A donor and its image at an impenetrable interface

Let r₁ and r₂ be the distances from z = −5 and z = 5 on the axis. An electron is kept to z > 0, with ψ = 0 on the boundary and H = −½∇² − 0.5/r₁ − 1/r₂ (its own image is neglected), in effective atomic units. Enclose E, the lowest level with L_z = 2, in the 3D continuum.

Bounds are rounded outwards (lower ones down, upper ones up), as are the least and greatest ratios before they are added. Gaps come from the printed numbers.

Removing the wall and merging the charges gives E ≥ −1/8. Dropping the image and moving the wall up to the nucleus instead gives E ≤ −1/32.

With ξ, η = (r₁ ± r₂)/10 and ψ = (x + iy)² f(ξ)g(η), 2r₁r₂(H − ε)ψ/ψ = α(ξ) + β(η), where
  αf = (1 − ξ²)f″ − 6ξf′ − (50εξ² + 15ξ)f,
  βg = (η² − 1)g″ + 6ηg′ + (50εη² − 5η)g.
For positive f and g that vanish at the wall, min α + min β ≥ 0 proves E ≥ ε, and max α + max β ≤ 0 proves E ≤ ε, since (H − ε)ψ/ψ then has one sign (Barta). Write ε = −p²/50. Put t = (ξ − 1)/(ξ + 1) in f and η = 1 − t in g, with derivatives in t from now on. The form f = e^(−pξ)(ξ + 1)^σ u(t), with σ = 7.5/p − 3, keeps α bounded. When a quotient's numerator and denominator are expanded in t^j(1 − t)^(n − j), it is a weighted mean of the ratios of their coefficients.

At p = 2.02:
  10201αu = −(10201t − 20402t² + 10201t³)u″ − (30603 − 88282.08t − 24745t²)u′ − (9570.7196 + 19728t)u,
  u = 5 + t,
  α = (−78456.598 − 19928.6396t + 5017t²)/[10201(5 + t)],
  with ratios −78456.598/51005 ≈ −1.538, −176841.8356/112211 ≈ −1.576, −93368.2376/61206 ≈ −1.525.
  βg = −(2t − t²)g″ − (6 − 6t)g′ − (9.0804 − 13.1608t + 4.0804t²)g, and a finite β needs g″(1) = 0,
  g = (1 − t)(19 − 15t + 11t² − 5t³ + 2t⁴) = 19 − 34t + 26t² − 16t³ + 7t⁴ − 2t⁵,
  β = (31.4724 − 29.7388t + 53.176t² − 40.6232t³ − 28.8492t⁴ + 46.7236t⁵ − 8.1608t⁶)/(19 − 15t + 11t² − 5t³ + 2t⁴),
  with ratios 31.4724/19 ≈ 1.656, 159.0956/99 ≈ 1.607, 376.568/221 ≈ 1.704, 504.1408/269 ≈ 1.874, 343.0352/188 ≈ 1.825, 120/72 ≈ 1.667, 24/12 ≈ 2.000.
Since −1.58 + 1.60 > 0, E ≥ −0.08161.

At p = 1.99:
  39601αu = −(39601t − 79202t² + 39601t³)u″ − (118803 − 333531.96t − 100495t²)u′ − (55696.1399 + 84303t)u,
  u = 9 + 2t,
  α = (−738871.2591 − 203055.3598t + 32384t²)/[39601(9 + 2t)],
  with ratios −738871.2591/356409 ≈ −2.073, −1680797.878/792020 ≈ −2.122, −909542.6189/435611 ≈ −2.088.
  βg = −(2t − t²)g″ − (6 − 6t)g′ − (8.9601 − 12.9202t + 3.9601t²)g,
  g = (1 − t)(11 − 8t + 5t² − 2t³ + t⁴) = 11 − 19t + 13t² − 7t³ + 3t⁴ − t⁵,
  β = (15.4389 + 5.803t − 7.7232t² − 13.798t³ − 4.601t⁴ + 20.8404t⁵ − 3.9601t⁶)/(11 − 8t + 5t² − 2t³ + t⁴),
  with ratios 15.4389/11 ≈ 1.404, 98.4364/58 ≈ 1.697, 252.8753/130 ≈ 1.945, 322.1172/158 ≈ 2.039, 197.2793/110 ≈ 1.793, 61/42 ≈ 1.452, 12/7 ≈ 1.714.
Since −2.07 + 2.04 < 0, E ≤ −0.07920.

Polynomials fitted to flatten α and β do better, and are checked exactly. Numerical solutions guide the fits and each ε. The ranges are taken at ε ≈ E, and gaps are relative to the free level's binding 1/18 for charge 1.
degree | range of α | range of β | lower | upper | relative gap | seconds
2 | 3.0e-4 | 9.0 | −0.123 | −0.061 | 1.1 | 0.2
3 | 1.0e-6 | 0.67 | −0.0822 | −0.0788 | 0.061 | 0.1
4 | 2.3e-8 | 0.58 | −0.0822 | −0.0792 | 0.054 | 0.1
6 | 4.0e-11 | 0.026 | −0.08078 | −0.08065 | 0.0023 | 0.1
8 | 2.1e-13 | 0.0013 | −0.0807211 | −0.0807148 | 1.1e-4 | 0.2
11 | 1.3e-15 | 1.2e-5 | −0.080718067 | −0.080718005 | 1.1e-6 | 0.2
15 | 1.1e-15 | 2.2e-8 | −0.08071803618 | −0.08071803606 | 2.2e-9 | 0.2
α and β approach the separation constants −1.751 and 1.751 (uncertified).

Varying the nucleus's z:
nucleus's z | lower | upper
3.5 | −0.079343 | −0.079342
4.5 | −0.080477 | −0.080476
5 | −0.080719 | −0.080718
7 | −0.080093 | −0.080092